Ising model on the trellis lattice, with J₁, J₂, J₂′, J₃, J₄ and J₇

The infinite trellis lattice has sites (0,0), (0,1), repeated with periods (2,0) and (1,2), with metric R² = x² + 3y². Each site has a spin σ = ±1, and H = Σ J σᵢσⱼ, counting each pair once, with couplings labelled by symmetry class.

class | R² | example | pairs per site
1 | 3 | (0,0) to (0,1) | 1/2
2 | 4 | (1,−1) to (0,0) | 1
2′ | 4 | (0,0) to (2,0) | 1
3 | 7 | (0,0) to (2,1) | 1
4 | 12 | (3,−1) to (0,0) | 1
7 | 19 | (0,0) to (4,1) | 1

Bound the ground-state energy per site, E₀, for (J₁, J₂, J₂′, J₃, J₄, J₇) = (8, 3, 3, 1, −2, −1), (−12, 7, 3, 4, −2, 1), (8, −2, −2, −3, 1, −1), (−10, −4, 7, −4, 2, −1) and (4, 2, 2, 1, −1, 1).

With spatial averages C = ⟨σᵢσⱼ⟩, the energy per site is E = (1/2)J₁C₁ + J₂C₂ + J₂′C₂′ + J₃C₃ + J₄C₄ + J₇C₇. An inequality that holds in every state of a small cluster can be averaged over all the cluster's symmetry images. That makes it a linear constraint on these moments in any configuration, periodic or not. Below, a, b, c, … are the values on a cluster's sites, in order, and brackets give the classes of their pairs. Each step adds a constraint that the last optimum violates, and minimizes E again. The steps were picked from a wider search, with the final certificate known.

For (8, 3, 3, 1, −2, −1), E = 4C₁ + 3C₂ + 3C₂′ + C₃ − 2C₄ − C₇. Term by term, E ≥ −14 at the moments (C₁, C₂, C₂′, C₃, C₄, C₇) = (−1, −1, −1, −1, 1, 1).
On the equilateral triangle a (1,−1), b (0,0), c (2,0) [ab, ac in class 2; bc in 2′], ⟨(a+b+c)²⟩ = 3 + 4C₂ + 2C₂′ ≥ 1, as the sum is odd, so L₁ = 1 + 2C₂ + C₂′ ≥ 0. It was −2 at the last optimum; now linear programming gives E ≥ −11 at (−1, 0, −1, −1, 1, 1).
On the right triangle a (0,0), b (2,0), c (0,1) [ac in 1; ab in 2′; bc in 3], (a+b+c)² ≥ 1 gives L₂ = 1 + C₁ + C₂′ + C₃ ≥ 0. It was −2; now E ≥ −9 at (−1, 0, −1, 1, 1, 1).
On (−2,0), (0,0), (2,1) [ab in 2′; bc in 3; ac in 7], (a+b−c)² ≥ 1 gives L₃ = 1 + C₂′ − C₃ − C₇ ≥ 0. It was −2; now E ≥ −17/2 at (−1, −1/2, 0, 0, 1, 1).
On (1,−1), (−2,0), (0,0) [ac in 2; bc in 2′; ab in 4], (a−b+c)² ≥ 1 gives L₄ = 1 + C₂ − C₂′ − C₄ ≥ 0. It was −1/2; now E ≥ −8 at (−1, −1/3, −1/3, 1/3, 1, 1/3).
The certificate is E + 8 = L₁ + 2L₂ + L₃ + L₄ + 2(1 + C₁) + (1 − C₄), in which no term is negative. From above, a search of periodic cells suggests σ = −1 only where x + 3y ≡ 0, 1, 2 mod 6 (12-site cell). Per cell 6 of 6, 8 of 12, 8 of 12, 4 of 12, 0 of 12 and 4 of 12 pairs are antiparallel, which matches the optimum, so E₀ = −8.
Relative to the ordering energy (a uniformly random configuration’s energy minus this one’s), 8, the gap went 75%, 38%, 13%, 6.3%, 0, and dropping one constraint reopens it to 25% (L₁), 38% (L₂), 13% (L₃) or 6.3% (L₄). For general couplings the multipliers are (J₂ + J₂′ − J₃ + 2J₇)/3 on L₁, J₃ − J₇ on L₂, −J₇ on L₃, (J₂ − 2J₂′ + 2J₃ − 4J₇)/3 on L₄, (J₁ − 2J₃ + 2J₇)/2 on (1 + C₁) and (2J₂′ + 4J₇ − J₂ − 2J₃ − 3J₄)/3 on (1 − C₄). Varying J₄ alone, the proof holds for J₄ ≤ −1. Above −1 the structure is beaten by σ = −1 only where 2x − y ≡ 0, 3, 7, 12 mod 16 (8-site cell), with moments (−1, −1/2, 0, 0, 1/2, 1).

For (−12, 7, 3, 4, −2, 1), E = −6C₁ + 7C₂ + 3C₂′ + 4C₃ − 2C₄ + C₇. With L₁ to L₄, E ≥ −49/3 at (1, −1/3, −1/3, −1, 1, −1).
On the sites of L₂, (b+c−a)² ≥ 1 gives L₅ = 1 − C₁ − C₂′ + C₃ ≥ 0. It was −2/3; now E ≥ −16 at (1, 0, −1, −1, 1, −1).
On the sites of L₄, (b+c−a)² ≥ 1 gives L₆ = 1 − C₂ + C₂′ − C₄ ≥ 0. It was −1; now E ≥ −14 at (1, 0, −1, −1, 0, −1).
On the sites of L₃, (a+b+c)² ≥ 1 gives L₇ = 1 + C₂′ + C₃ + C₇ ≥ 0. It was −2; now E ≥ −13 at (1, −1/3, −1/3, −1/3, 1, −1/3).
The certificate is E + 13 = 4L₁ + 3L₅ + L₆ + L₇ + 3(1 − C₁) + (1 − C₄). Take σ = −1 only where x ≡ 0 mod 3 (6-site cell). Per cell 0 of 3, 4 of 6, 4 of 6, 4 of 6, 0 of 6 and 4 of 6 pairs are antiparallel, which matches the optimum, so E₀ = −13.
Relative to the ordering energy, 13, the gap went 26%, 23%, 7.7%, 0, and dropping one constraint reopens it to 62% (L₁), 15% (L₅), 7.7% (L₆) or 7.7% (L₇). The simpler choice of σ = −1 only where 2x − y ≡ 0, 7 mod 8 (4-site cell) has moments (1, 0, −1, −1, 0, 1), so the certificate's nonzero term is 1 − C₄ = 1, and it lies 1 above the lower bound.

For (8, −2, −2, −3, 1, −1), E = 4C₁ − 2C₂ − 2C₂′ − 3C₃ + C₄ − C₇. With L₁ to L₇, E ≥ −13 at (−1, 1, 1, 1, −1, 1).
On the sites of L₂, (a−b+c)² ≥ 1 gives L₈ = 1 + C₁ − C₂′ − C₃ ≥ 0. It was −2; now E ≥ −8 at (−1, 1, 0, 0, −1, 1).
On the sites of L₁, (b+c−a)² ≥ 1 gives L₉ = 1 − 2C₂ + C₂′ ≥ 0. It was −1; now E ≥ −7 at (−1, 1, 1, −1, −1, 1).
On the sites of L₄, (a+b−c)² ≥ 1 gives L₁₀ = 1 − C₂ − C₂′ + C₄ ≥ 0. It was −2; now E ≥ −13/2 at (−1, 1/2, 0, 0, −1/2, 1).
The certificate is E + 13/2 = (3/4)L₃ + (9/4)L₈ + (1/2)L₉ + L₁₀ + (7/4)(1 + C₁) + (1/4)(1 − C₇). Take σ = −1 only where 2x − 3y ≡ 0, 1, 5, 12 mod 16 (8-site cell). Per cell 4 of 4, 2 of 8, 4 of 8, 4 of 8, 6 of 8 and 0 of 8 pairs are antiparallel, which matches the optimum, so E₀ = −13/2.
Relative to the ordering energy, 13/2, the gap went 100%, 23%, 7.7%, 0, and dropping one constraint reopens it to 7.7% (L₃), 69% (L₈), 7.7% (L₉) or 7.7% (L₁₀). As C₄ = −1/2 + (3/4)L₃ − (3/4)L₈ − (1/2)L₉ + L₁₀ + (3/4)(1 + C₁) − (3/4)(1 − C₇), any configuration within ε of E₀ has −1/2 − 3ε ≤ C₄ ≤ −1/2 + ε.

For (−10, −4, 7, −4, 2, −1), E = −5C₁ − 4C₂ + 7C₂′ − 4C₃ + 2C₄ − C₇. With L₁ to L₁₀, E ≥ −17 at (1, 0, −1, 1, −1, −1).
On the sites of L₂, (a+b−c)² ≥ 1 gives L₁₁ = 1 − C₁ + C₂′ − C₃ ≥ 0. It was −2; now E ≥ −11 at (1, 0, −1, −1, −1, 1).
On the sites of L₄, (a+b+c)² ≥ 1 gives L₁₂ = 1 + C₂ + C₂′ + C₄ ≥ 0. It was −1; now E ≥ −31/3 at (1, 1/3, −1/3, −1/3, −1, 1).
On a (0,1), b (4,0), c (1,−1), d (−2,0) [da in 3; bc, cd in 4; ab in 7], one of a = b, b ≠ c, c ≠ d, d ≠ a must fail. Their failure rates obey (1 − C₇)/2 + 2(1 + C₄)/2 + (1 + C₃)/2 ≥ 1, or L₁₃ = 2 + C₃ + 2C₄ − C₇ ≥ 0. It was −4/3; now E ≥ −9 at (1, 1/2, 0, 0, −1/2, 1).
The certificate is E + 9 = 2L₉ + 5L₁₁ + L₁₃. Take σ = −1 only where 2x − y ≡ 0, 7 mod 8 (4-site cell). Per cell 0 of 2, 2 of 4, 4 of 4, 4 of 4, 2 of 4 and 0 of 4 pairs are antiparallel, and the moments are (1, 0, −1, −1, 0, 1), so E₀ = −9.
Relative to the ordering energy, 9, the gap went 89%, 22%, 15%, 0, and dropping one constraint reopens it to 44% (L₉), 67% (L₁₁) or 15% (L₁₃). The simpler choice of σ = +1 everywhere has moments (1, 1, 1, 1, 1, 1), so the certificate's nonzero term is L₁₃ = 4, and it lies 4 above the lower bound.

For (4, 2, 2, 1, −1, 1), E = 2C₁ + 2C₂ + 2C₂′ + C₃ − C₄ + C₇. With L₁ to L₁₃, E ≥ −5 at (−1, −1/3, −1/3, 1/3, 1, −1).
On a (1,−1), b (4,0), c (0,1), d (0,0) [cd in 1; da in 2; ab in 4; bc in 7], one of a = b, b ≠ c, c ≠ d, d ≠ a must fail. Their failure rates obey (1 − C₄)/2 + (1 + C₇)/2 + (1 + C₁)/2 + (1 + C₂)/2 ≥ 1, or L₁₄ = 2 + C₁ + C₂ − C₄ + C₇ ≥ 0. It was −4/3; now E ≥ −4 at (−1, 0, −1, 1, 0, −1).
The certificate is E + 4 = (1/2)L₁ + L₂ + L₁₄ + (1/2)(1 + C₂′). Take σ = −1 only where 4x + y ≡ 0, 2, 5, 6, 9, 11, 12, 15 mod 16 (16-site cell). Per cell 8 of 8, 8 of 16, 16 of 16, 0 of 16, 8 of 16 and 16 of 16 pairs are antiparallel, which matches the optimum, so E₀ = −4.
Relative to the ordering energy, 4, the gap went 25%, 0, and dropping one constraint reopens it to 25% (L₁), 25% (L₂) or 25% (L₁₄). The simpler choice of σ = −1 only where x + 3y ≡ 0, 1, 2 mod 6 (12-site cell) has moments (−1, −1/3, −1/3, 1/3, 1, 1/3), so the certificate's nonzero term is 1 + C₂′ = 2/3, and it lies (1/2)·(2/3) = 1/3 above the lower bound.

The searches whose results were kept took under 0.01 s, with candidate clusters and inequalities already listed.